When does a Dirac level dive? Critical couplings of the softened Coulomb field 0.25 ln(1 + 1/(0.25r))

In the continuum in three dimensions (ħ = c = 1, unit mass), the radial Dirac equations are G′ + κG/r = (1 + E − V)F and F′ − κF/r = (1 − E + V)G. Here V = −ζf, with f = 0.25 ln(1 + 1/(0.25r)). For κ = −1, 1 and −2, bound the ζ at which the lowest level reaches the lower continuum, E = −1. Errors are relative to that ζ.

Bounds are rounded outwards (lower ones down, upper ones up). Errors come from the printed numbers.

At E = −1, eliminating F leaves the form ∫[(G′ + κG/r)²/(ζf) + (2 − ζf)G²] dr, which is positive until the level dives. Completing the square with any y(r) gives ζ ≥ inf L, where L = (2 + y′ − 2κy/r)/((1 + y²)f). Setting the form to zero for a trial G, with averages in G², gives ζ ≤ (1 + √(1 + PK))/P, with P = ⟨f⟩ and K = ⟨(G′/G + κ/r)²/f⟩. From a simple start, and with coefficients from convex optimization, each step adds the term that does best and can be rounded and proved in interval arithmetic, with near ties going to the shorter formula. A few of the others, picked by rank, are compared with it, using unrounded and uncertified optima. The tables give L at a few radii, the lower bound's error, and the time to round and prove it. Errors are measured from the middle of a validated node count's interval.

Take κ = −1.
1. With y = 0.5, L = (2 + 1/r)/(1.25f) ≥ 5.75, tightest at r ≈ 0.65.
2. Adding ln(1 + 2r) removes 97% of the error. That gain would be 98% as large with 1/(2 + r) and 42% with r/(0.2 + r). With y = 0.1 + 0.46 ln(1 + 2r), y′ + 2y/r = 0.2/r + 0.92(ln(1 + 2r)/r + 1/(1 + 2r)) and L ≥ 6.395, tightest at r ≈ 0.30 and 1.1.
3. Adding r/(4 + r²) removes 63% of the error. That gain would be 92% as large with e^(−r) and 14% with 1/(0.1 + r). With y = 0.0876 + 0.538 ln(1 + 2r) − 0.351r/(4 + r²), y′ + 2y/r = 0.1752/r + 1.076(ln(1 + 2r)/r + 1/(1 + 2r)) − 0.351(12 + r²)/(4 + r²)² and L ≥ 6.4086, tightest at r ≈ 0.28, 0.94 and 2.5.
4. Adding e^(−10r) removes 70% of the error. That gain would be 80% as large with r/√(0.01 + r²) and 7.7% with r/(0.25 + r²). With y = 0.0841 + 0.537 ln(1 + 2r) − 0.335r/(4 + r²) − 0.049e^(−10r), y′ + 2y/r = 0.1682/r + 1.074(ln(1 + 2r)/r + 1/(1 + 2r)) − 0.335(12 + r²)/(4 + r²)² + 0.098(5 − 1/r)e^(−10r) and L ≥ 6.4142, tightest at r ≈ 0.15, 0.94 and 2.4.
A node count gives 6.41655 < ζ < 6.41656.
step | L(0.1) | L(0.39) | L(0.8) | L(1.4) | L(3) | error | time
1 | 10.34 | 6.03 | 5.80 | 6.43 | 8.81 | 10% | 10 ms
2 | 6.714 | 6.400 | 6.402 | 6.402 | 6.629 | 0.34% | 50 ms
3 | 6.630 | 6.4117 | 6.4097 | 6.4122 | 6.4137 | 0.12% | 0.1 s
4 | 6.4200 | 6.4178 | 6.4147 | 6.4166 | 6.4207 | 0.037% | 0.2 s
G = r e^(−1.5r) has P ≈ 0.444754 and K = ⟨1.5²/f⟩ ≈ 5.49591, so ζ ≤ 6.4213 (0.074%).

Take κ = 1.
1. With y = −0.5, L = (2 + 1/r)/(1.25f) ≥ 5.75, tightest at r ≈ 0.65.
2. Adding 1/√r removes 95% of the error. That gain would be 96% as large with r/(0.5 + r). With y = 1.1 − 1.424/√r, y′ − 2y/r = −2.2/r + 3.56/r^(3/2) and L ≥ 7.54, tightest at r ≈ 0.27 and 1.2.
3. Adding r/√(25 + r²) removes 65% of the error. That gain would be 97% as large with e^(−0.2r). With y = 0.86 − 1.272/√r + 0.546r/√(25 + r²), y′ − 2y/r = −1.72/r + 3.18/r^(3/2) − 0.546(25 + 2r²)/(25 + r²)^(3/2) and L ≥ 7.603, tightest at r ≈ 0.50 and 1.5.
A node count gives 7.6372 < ζ < 7.6373.
step | L(0.1) | L(0.43) | L(0.88) | L(1.6) | L(3) | error | time
1 | 10.34 | 5.93 | 5.86 | 6.71 | 8.81 | 25% | 6 ms
2 | 7.926 | 7.591 | 7.578 | 7.607 | 8.554 | 1.3% | 60 ms
3 | 8.400 | 7.607 | 7.616 | 7.604 | 7.780 | 0.45% | 0.1 s
G = r² e^(−2r) has P ≈ 0.383246 and K = ⟨(3/r − 2)²/f⟩ ≈ 7.12145, so ζ ≤ 7.649 (0.15%).

Take κ = −2.
1. With y = 0.6, L = (2 + 2.4/r)/(1.36f) ≥ 8.01, tightest at r ≈ 1.1.
2. Adding e^(−0.5r) removes 96% of the error. That gain would be 99.7% as large with ln(1 + 2r). With y = 1.1 − 14e^(−0.5r)/15, y′ + 4y/r = 4.4/r + 7(1 − 8/r)e^(−0.5r)/15 and L ≥ 8.53, tightest at r ≈ 0.64 and 1.9.
3. Adding r e^(−2r) removes 73% of the error. That gain would be 82% as large with √r. With y = 1.141 − 1.071e^(−0.5r) + 0.298r e^(−2r), y′ + 4y/r = 4.564/r + 0.5355(r − 8)e^(−0.5r)/r + 0.298(5 − 2r)e^(−2r) and L ≥ 8.547, tightest at r ≈ 0.94 and 1.8.
A node count gives 8.55318 < ζ < 8.55319.
step | L(0.3) | L(0.72) | L(1.2) | L(1.9) | L(3) | error | time
1 | 11.05 | 8.34 | 8.02 | 8.47 | 9.72 | 6.4% | 10 ms
2 | 8.778 | 8.533 | 8.546 | 8.531 | 8.660 | 0.27% | 80 ms
3 | 8.5530 | 8.5481 | 8.5477 | 8.5473 | 8.6266 | 0.072% | 0.2 s
G = r² e^(−1.8r) has P ≈ 0.363204 and K = ⟨1.8²/f⟩ ≈ 9.47256, so ζ ≤ 8.5551 (0.022%).

The local and trial bounds alone prove that κ = −1 dives before κ = 1, and prove that κ = 1 dives before κ = −2.